Two electrons and a fixed charge of −0.5 in a trap, lowest ³Pᵉ state: finding a lower bound with a short, complete proof

Electrons 1 and 2 move around a fixed centre of charge −0.5. Their distances from it are a and b, and from each other u, and ∇ acts on the coordinates of both. A harmonic trap of frequency 2 pulls both towards the centre. E is the lowest level with orbital angular momentum 1 and even parity. In atomic units
  H = −∇²/2 + V, with V = 1/(2a) + 1/(2b) + 1/u + 2a² + 2b².
A large variational calculation gives a computed E, which guides the searches but is not used in the proofs. The task is to prove a lower bound without a basis set, and to find an upper bound.

Use Hylleraas's coordinates s = a + b, t = a − b and u. Let p = ab, and let c = (a² + b² − u²)/(2ab) be the cosine of the angle at the centre. So V = 1/u + s/(2p) + s² + t², and the configurations are |t| ≤ u ≤ s. The Cartesian coordinates x₁, y₁, x₂, y₂ are measured from the centre. The lowest state with angular momentum 0 about the z axis is unique and has no nodes beyond those that its symmetry forces, so it is χ times a function of s, t and u that is even in t, where χ = x₁y₂ − y₁x₂. As ∇²χ = 0, ∇²(χf) = χΔf, where Δf = ∇²f + 2∇χ·∇f/χ. Then
  |∇s|² = 2, |∇t|² = 2, |∇u|² = 2, ∇s·∇t = 0, ∇s·∇u = s(1 − c)/u, ∇t·∇u = t(1 + c)/u, Δs = 4s/p, Δt = −4t/p, Δu = 8/u.

The local energy of φ = χ exp(−S) is
  W = Hφ/φ = V + ΔS/2 − |∇S|²/2.
For any state ψ of this form, integration by parts gives ⟨ψ|H − W|ψ⟩ = ∫|∇ψ − ψ∇φ/φ|²/2 ≥ 0, so E ≥ inf W (Barta's inequality). Here S must be finite inside the region. It may have cusps, but no kink across a surface, which would add a delta function to W. To be checked by hand, the proof must be short, so allow at most 65 terms in the numerator of W minus a constant, as one fraction in s, t and u. Limits are for ε → 0⁺. Proved bounds are rounded outwards.

A beam search adds simple terms to S one at a time, within that limit, with constants sized from the variational calculation. At each step it keeps up to three forms of S, judged by their gap to the computed E and the length of the numerator, and in all it tries about 230. The steps below retrace the start of the winning form, and show in hindsight that all but the last fall short of the final bound. Each new term is compared with others that are picked afterwards, from those that do clearly worse, or from the best few of those that are too long for the search.

Start with S = αs + β(a² + b²), for which
  W = 1/u + 10β + (4α + 1)s/(2p) + s² + t² − (α + βa + βb)² − (βa − βb)².
A search over simple configurations finds a few that bound inf W from above.
  At s = 2, t = 0.5, u = 2 (in line on opposite sides of the centre), W is W₁ = −α² − 4αβ − 17β²/4 + 64α/15 + 10β + 349/60.
  At s = 3, t = 1, u = 2 (76° apart as seen from the centre), W is W₂ = −α² − 6αβ − 10β² + 3α + 10β + 45/4.
So inf W ≤ 4W₁/5 + W₂/5 = −α² − 22αβ/5 − 27β²/5 + 301α/75 + 10β + 2071/300, which is concave. Whatever the coefficients, that is at most 11.55.

Some candidates for a term γf, with all the coefficients optimized (computed):
  f | terms in the numerator | best γ | inf W
  s²/(5 + s) | 29 | 0.14 | 11.486
  1/(10 + s + u) | 75 | 22 | 11.708
  su | 20 | no gain (meaning under about 1% of what is left to gain)
  ln(0.5 + a) + ln(0.5 + b) | 37 | −0.054 | 11.488
  u | 13 | −0.12 | 11.657
  t⁴/s² | 16 | no gain
Another candidate within the limit, ln(3 + s + u), does better at this step. But the winning form has f = u, for which Δf = 8/u, so that S = αs + β(a² + b²) + γu.
The winning form has one more term, ln(3 + s + u), which raises inf W to about 11.712 (computed). But no short proof is found beyond this step, so stop here.
This step's optimum has α ≈ −0.116, β ≈ 1.00 and γ ≈ −0.119. To leave room to round the coefficients, aim for E ≥ 11.64. No short proof of that is found, so settle for E ≥ 11.6. The best bound proved along the way is E ≥ 11.71, with S = −s/60 + a² + b² − u/60 − 7 ln(3 + s + u)/10, but its proof is not short enough to check by hand.

Round the coefficients to fractions one at a time, optimizing the rest again. Repeat with larger denominators, and keep the shortest proof found. With S = −s/8 + a² + b² − u/8,
  ∂S/∂s = −1/8 + a + b
  ∂S/∂t = a − b
  ∂S/∂u = −1/8
  ΔS = −1/u + 20 − s/(2p)
Multiply W − 11.6 by D = 320u(s² − t²), which is positive, one part at a time:
  D(V − 11.6) = 320s² + 640su − 320t² − 3712s²u + 3712t²u + 320s⁴u − 320t⁴u
  DΔS/2 = −160s² − 320su + 160t² + 3200s²u − 3200t²u
  D|∇S|²/2 = 5u(8s − 1)²(s² − t²) − 10s(8s − 1)(u² − t²) + 320t²u(s² − t²) − 80t²(s² − u²) + 5u(s² − t²)
    = 10s²u − 10st² + 10su² − 10t²u − 80s³u − 80s²u² + 80st²u + 80t²u² + 320s⁴u − 320t⁴u
  N = D(W − 11.6) = 160s² + 320su − 160t² − 522s²u + 10st² − 10su² + 522t²u + 80s³u + 80s²u² − 80st²u − 80t²u²
Using the symmetry, put t = svw and u = sv, with s ≥ 0, 0 ≤ v ≤ 1 and 0 ≤ w ≤ 1. Then
  N = 2s²N₁
  N₁ = 80 + 160v − 261sv + 40s²v − 5sv² + 40s²v² − 80v²w² + 5sv²w² + 261sv³w² − 40s²v³w² − 40s²v⁴w²
    = 40v(1 − v²w²)(2 − s)² + 53(1 − v²w²)(3 − 2sv)²/6 + 5sv(1 + vw²)(1 − v) + (1 − v²w²)(3 + 28s²v²)/6 + 160v³w²
In the final forms, every term is a product of squares and of factors that are nonnegative in the allowed ranges, so W ≥ 11.6 everywhere, and E ≥ 11.6.

For an upper bound, try ψ = χP exp(−S), with S = αs and P a polynomial. With the parameters optimized (computed), a constant polynomial gives 12.852. Add up to three more terms, one at a time, for as long as each closes at least 5% of the gap to the computed E and leaves the working short.
For the first of them, nine candidates are tried. The best, and a few of those that do clearly worse, would give:
  t⁴: 12.722
  t²: 12.448
  st²: 12.549
  u²: 12.664
  s²: 12.367
Keep s².
The other eight are tried for the next term, and are listed in the same way:
  st²: 11.939
  t²: 12.022
  su: 12.339
  t²u: 11.981
Keep st².
The other seven are tried for the next term, and are listed in the same way:
  su: 11.931
  u²: 11.931
  t²: 11.932
  s: 11.915
  t⁴: 11.913
Keep t⁴.

Take S = 16s/5 and P = 2 − 5s² + 4st² − t⁴. By the variational principle E ≤ ⟨WP² + |∇P|²/2⟩/⟨P²⟩, where ⟨X⟩ is the mean of X with weight |χ|² exp(−2S). Here
  W = V + ΔS/2 − |∇S|²/2 = 1/u − 256/25 + 69s/(10p) + s² + t²
  P² = 4 − 20s² + 16st² + 25s⁴ − 4t⁴ − 40s³t² + 26s²t⁴ − 8st⁶ + t⁸
  |∇P|²/2 = 100s² − 80st² + 64s²t² + 16t⁴ − 64st⁴ + 16t⁶
The volume element times |χ|² is proportional to u(s² − t²)(s² − u²)(u² − t²), with t from 0 to u, u from 0 to s and s from 0 to ∞. Every integral is then a sum of ∫sˡtᵐuⁿ exp(−ks) = (l + m + n + 2)!/((m + 1)(m + n + 2)kˡ⁺ᵐ⁺ⁿ⁺³).
With the exact means, ⟨P²⟩ ≈ 153.370 and ⟨WP² + |∇P|²/2⟩ ≈ 1827.92, which proves E ≤ 11.919.

Together, 11.6 ≤ E ≤ 11.919, a window of 0.319.